Exactly solvable pieces for the mixed-spin (5/2, 1/2) Heisenberg model on the triangle-decorated dice lattice, J = (1, 1/3, 1)

Spins 5/2 (A sites) and 1/2 (B and C sites) sit on the infinite dice lattice with an extra site joined to both ends of every bond. Its 2D cell has nine sites (A, B1, B2, C1 to C6), and B1(1,0) is B1 shifted by (1,0) cells. Each cell's 18 bonds form three symmetry classes:
class 1, J₁ = 1: A–B1, A–B1(1,0), A–B1(0,1), A–B2, A–B2(−1,0), A–B2(0,−1) (original bonds, making a connected net)
class 2, J₂ = 1/3: B1–C1, B1–C3(0,−1), B1–C4, B2–C2, B2–C5, B2–C6(0,1) (making three-arm stars)
class 3, J₃ = 1: A–C1(1,0), A–C2, A–C3, A–C4, A–C5(−1,0), A–C6 (making six-arm stars)
H = Σ J Sᵢ·Sⱼ counts each bond once, with ħ = 1. Bound the ground-state energy per site, e.

Decimal bounds are rounded outwards (lower ones down, upper ones up). Gaps and percentages come from the printed numbers.

Let cₖ be the mean of ⟨S·S⟩ over class k. The classes have 2/3, 2/3 and 2/3 bonds per site, so e = (2/3)c₁ + (2/9)c₂ + (2/3)c₃. An operator inequality on a small piece, averaged over its symmetry copies, constrains c₁, c₂ and c₃ in any state. Minimizing e under such constraints gives a lower bound. A piece's sites are numbered as listed, and a sum of spins shares its letter with its quantum number.

Single bonds allow −7/4 ≤ c₁, c₃ ≤ 5/4 for spins 1/2 and 5/2 and −3/4 ≤ c₂ ≤ 1/4 for spins 1/2 and 1/2, so e ≥ −5/2, with the optimum c = (−7/4, −3/4, −7/4).

Stars.
(a) On the two-arm star {C1, B1, A(−1,0)}, K = S₂+S₃ and T = S₁+K give S₁·K = (1/2)T(T+1) − (1/2)K(K+1) − 3/8, with minimum −2 at (K, T) = (3, 5/2) (next −3/2 at (2, 3/2), then 1 at (2, 5/2)). Its bonds 1–2 (class 2) and 1–3 (class 3) give c₂ + c₃ ≥ −2, which the last optimum's −5/2 violates.
(b) On the six-arm star {B1, C1, C4, C3(0,−1), A, A(−1,0), A(0,−1)}, K = S₂+…+S₇ and T = S₁+K give S₁·K = (1/2)T(T+1) − (1/2)K(K+1) − 3/8, with minimum −5 at (K, T) = (9, 17/2) (next −9/2 at (8, 15/2), then −4 at (7, 13/2)). Its bonds 1–5, 1–6, 1–7 (class 1) and 1–2, 1–3, 1–4 (class 2) give 3c₁ + 3c₂ ≥ −5, which the last optimum's −15/2 violates.
(c) On the twelve-arm star {A, B1, B2, C2, C3, C4, C6, B1(1,0), B1(0,1), B2(−1,0), B2(0,−1), C1(1,0), C5(−1,0)}, K = S₂+…+S₁₃ and T = S₁+K give S₁·K = (1/2)T(T+1) − (1/2)K(K+1) − 35/8, with minimum −35/2 at (K, T) = (6, 7/2) (next −15 at (5, 5/2), then −13 at (6, 9/2)). Its six class-1 and six class-3 bonds give 6c₁ + 6c₃ ≥ −35/2, which the last optimum's −21 violates.
By (a), (b) and (c), e = (1/9)(c₂ + c₃) + (1/27)(3c₁ + 3c₂) + (5/54)(6c₁ + 6c₃) ≥ −2/9 − 5/27 − 175/108 = −73/36, now at c = (−31/24, −3/8, −13/8).

Simplices.
(d) On the triangle {B1, C4, A}, T = S₁+S₂+S₃ gives S₁·S₂ + S₁·S₃ + S₂·S₃ = (1/2)T(T+1) − 41/8, with minimum −13/4 at T = 3/2 (next −3/4 at 5/2, then 11/4 at 7/2). Its bonds 1–3 (class 1), 1–2 (class 2) and 2–3 (class 3) give c₁ + c₂ + c₃ ≥ −13/4, which the last optimum's −79/24 violates.
By (c) and (d), e = (2/27)(6c₁ + 6c₃) + (2/9)(c₁ + c₂ + c₃) ≥ −35/27 − 13/18 = −109/54, now at c = (−4/3, −1/3, −19/12).

Complete multipartite pieces gain nothing, as c = (−4/3, −1/3, −19/12) still satisfies the one inequality kept for these pieces: 4c₁ ≥ −6, from equal weights on the square {B2, B1(1,0), A, A(1,0)} (opposite corners first).

Pieces with weighted inner bonds.
(e) On the triangle {A, B1, C4}, K = S₂+S₃ and T = S₁+K give 2S₁·K + 7S₂·S₃ = T(T+1) + (5/2)K(K+1) − 14, with minimum −21/4 at (K, T) = (0, 5/2) and (1, 3/2) (next −1/4 at (1, 5/2), then 27/4 at (1, 7/2)). Its bonds 1–2 (class 1), 2–3 (class 2) and 1–3 (class 3), counted with their weights, give 2c₁ + 7c₂ + 2c₃ ≥ −21/4, which the last optimum's −49/6 violates.
By (c) and (e), e = (19/189)(6c₁ + 6c₃) + (2/63)(2c₁ + 7c₂ + 2c₃) ≥ −95/54 − 1/6 = −52/27, now at c = (−19/15, 1/12, −33/20).

Trial states give upper bounds.
Put B1, B2, C1, C2, C3, C4, C5 and C6 down and A up in every cell. Then 6 of 6, 0 of 6 and 6 of 6 bonds are antiparallel, so c = (−5/4, 1/4, −5/4) and e ≤ −29/18 < −1.6111.
On each antiparallel bond, with i up and j down, now apply exp(−2iθ SˣᵢSʸⱼ), and write s = sin θ, u = cos θ. These gates commute, and a partner of spin S shortens a site's mean spin by u^(2S). Summing 2S over a site's partners gives m = 12 (A), 15 (B1, B2) and 5 (C1, C2, C3, C4, C5, C6). With g = uᵐ⁻¹, a gated bond's ⟨S·S⟩ is multiplied by gᵢgⱼ + s(gᵢ + gⱼ), and any other's by u^(2S) for each partner that its ends don't share:
  c₁ = −(5/4)u²⁵ − (5/4)su¹¹ − (5/4)su¹⁴
  c₂ = (1/4)u¹⁰
  c₃ = −(5/4)u¹⁵ − (5/4)su⁴ − (5/4)su¹¹
At s = 0.1, c ≈ (−1.3372, 0.2377, −1.4000) and e ≤ −1.7719.

Each row keeps the pieces above it, except in the last column. Gaps run from the exact fractions above to the −1.7719 of the gated state, relative to its magnitude.
pieces added | inequalities kept for these pieces (the strongest for each left side) | e ≥ | gap | e ≥ from these and single bonds
single bonds | 6 | −2.5000 | 41% | −2.5000
stars | 14 | −2.0278 | 14% | −2.0278
simplices | 1 | −2.0186 | 14% | −2.2778
complete multipartite pieces | 1 | −2.0186 | 14% | −2.3334
pieces with weighted inner bonds | 26 | −1.9260 | 8.7% | −2.0556
The last column also rests on:
  18c₁ + 6c₂ + c₃ ≥ −103/4, from weights 6 (1–2, 1–3, 1–4, 1–5) and 1 (4–5) on the 5-site piece {B1, A, A(0,−1), C1, A(−1,0)}
  for simplices, e = (4/9)c₁ + (4/9)c₃ + (2/9)(c₁ + c₂ + c₃) ≥ −7/9 − 7/9 − 13/18 = −41/18
  for complete multipartite pieces, e = (2/9)c₂ + (2/3)c₃ + (1/6)(4c₁) ≥ −1/6 − 7/6 − 1 = −7/3
  for pieces with weighted inner bonds, e = (17/27)c₃ + (1/27)(18c₁ + 6c₂ + c₃) ≥ −119/108 − 103/108 = −37/18
Of the inequalities kept in all rows together, 35 aren't printed above, as no bound in the table needs them.

So −1.9260 ≤ e ≤ −1.7719. The gated state leaves slack 1.0768 in (c) and 1.4395 in (e). Multiplied by 19/189 and 2/63, that is 70% and 30% of the gap of 0.1541. With e ≤ −1.7719, single bonds and the lettered inequalities force c₁ ≤ −0.911; c₂ ≥ 0.010; c₃ ≤ −0.935.